A moment hierarchy for Mn₂₄ as a snub cube

All 24 sites are Mn²⁺ (s = 5/2). H = Σ J Sᵢ·Sⱼ over 60 bonds (model values, cm⁻¹):
J = 4 on the path 8–9–…–12, the path 13–14–…–21, 1–3, 1–4, 1–5, 1–9, 2–3, 2–9, 2–10, 2–15, 3–4, 3–16, 4–6, 4–17, 5–6, 5–7, 5–8, 6–7, 6–23, 7–12, 7–24, 8–11, 8–12, 10–14, 11–13, 12–21, 13–20, 13–21, 14–19, 15–19, 16–18, 17–23, 18–22, 20–22, 21–24, 22–23, 22–24, 23–24
J = 2 on 1–2, 3–17, 4–5, 6–24, 7–8, 9–11, 10–15, 12–13, 14–20, 16–19, 18–23, 21–22
It has 4.7×10¹⁸ states and 24 site symmetries. Enclose its ground-state energy E₀.

Bounds are rounded outwards (lower ones down, upper ones up), and μ is rounded up. Gaps and percentages come from the printed bounds.

Luttinger–Tisza. The matrix J has det(x − J) = (x + 2)⁴(x − 18)(x² − 8x − 68)³(x² + 8x − 36)²(x³ + 6x² − 52x − 184)³. Its lowest eigenvalue is about −11.211 (2-fold), so J + μ ⪰ 0 for μ = 11.212. Then H + ½Σ μSᵢ² is a sum of squares, and E₀ ≥ −½Σ μ s(s+1) = −½(24×11.212×8.75) ≥ −1177.26. With s² instead, unentangled states have ⟨H⟩ ≥ −840.90.

Or split H into solvable pieces and their symmetry images, and add up the minima. S(A) sums the spins on the sites A:
  3 S(1,8)·S(5,9) ≥ −3×5×(5 + 1) = −90 [6 images]
  0.5 S(1,2,3)² ≥ 0.5×(1/2)×(3/2) = 0.375 [24 images]
  1.5 S(1,3,4)² ≥ 1.5×(1/2)×(3/2) = 1.125 [8 images]
Pairs in several pieces get their full J: 2×1 = 2 on 1–2; 3 + 1 = 4 on 1–3, 1–5 (and pairs equivalent by symmetry). Subtract the squares' s(s+1) terms, 72×8.75 = 630. So E₀ ≥ −6×90 + 24×0.375 + 8×1.125 − 630 = −1152. Luttinger–Tisza's optimum would make 3 S(1,8)·S(5,9) ≈ −102, below its minimum.

Matrix-product states of spin 0 keeping 10, 30, 100 and 300 multiplets (160 s) certify E₀ ≤ −835.28, −899.26, −922.29 and −930.83. From below, minimize ⟨H⟩ over moments that obey ⟨O†O⟩ ≥ 0 for O in a growing span of operators, and two commutator conditions that any ground state meets. Quadratics are Sᵢ·Sⱼ, Sᵢ×Sⱼ and the symmetric traceless tensors SᵢᵃSⱼᵇ (also with i = j). Gaps are relative to the best trial energy, −930.83:
  the identity and the 24 spins, which is Luttinger–Tisza with the best μ (16 moments, <0.1 s): E₀ ≥ −1177.17, gap 26%
  + quadratics on the 60 bonds (311 moments, 0.2 s): E₀ ≥ −953.67, gap 2.5%
  + quadratics on 156 pairs within distance 2 (1250 moments, 3 s): E₀ ≥ −948.76, gap 1.9%
  + quadratics on all 276 pairs (1689 moments, 13 s): E₀ ≥ −946.18, gap 1.6%
  + ⟨[H, Sᵢ·Sⱼ×Sₖ]⟩ = 0 (1689 moments, 12 s): E₀ ≥ −946.00, gap 1.6%
  + ⟨[O†, [H, O]]⟩ ≥ 0 (1689 moments, 38 s): E₀ ≥ −944.68, gap 1.5%
So −39.362 ≤ E₀/24 ≤ −38.784. Entanglement gains at least −840.9 + 930.83 = 89.93 cm⁻¹, and the enclosure's width, 13.85, is 15% of that.

The quadratics gain 230.99 in reaching −946.18. That bound falls to −968.90 (10% of the gain lost) without Sᵢ·Sⱼ, falls to −1113.44 (72% of the gain lost) without Sᵢ×Sⱼ and barely changes without the tensors.

Uncertified mean ⟨Sᵢ·Sⱼ⟩ in the last relaxation (trial state in brackets), for 168 of the 276 pairs:
  distance 1: 1.85 (1.79) on 12 pairs like 1–2, −3.48 (−3.43) on 24 pairs like 1–3, −6.82 (−6.71) on 24 pairs like 1–5
  distance 2: 4.08 (4.07) on 12 pairs like 1–6, 1.77 (1.73) on 24 pairs like 1–7, 6.02 (6.02) on 12 pairs like 1–8, 3.86 (3.91) on 24 pairs like 1–10
  distance 3: −2.90 (−2.92) on 24 pairs like 1–12
  distance 4: −5.16 (−5.35) on 12 pairs like 1–20
The pieces' gap of 24% arises as the trial state's unrounded correlations give 3 S(1,8)·S(5,9) ≈ −80.6 against −90, 0.5 S(1,2,3)² ≈ 4.8 against 0.375 and 1.5 S(1,3,4)² ≈ 8.5 against 1.125.

With ⟨H⟩ at most the trial energy, quadratics and commutators certify that in any ground state ⟨Sᵢ·Sⱼ⟩, averaged over the 12 pairs like 1–2, is in [0.97, 2.47], out of [−8.75, 6.25]. Likewise S(S+1) ≤ 22.6, so the total spin is at most 4.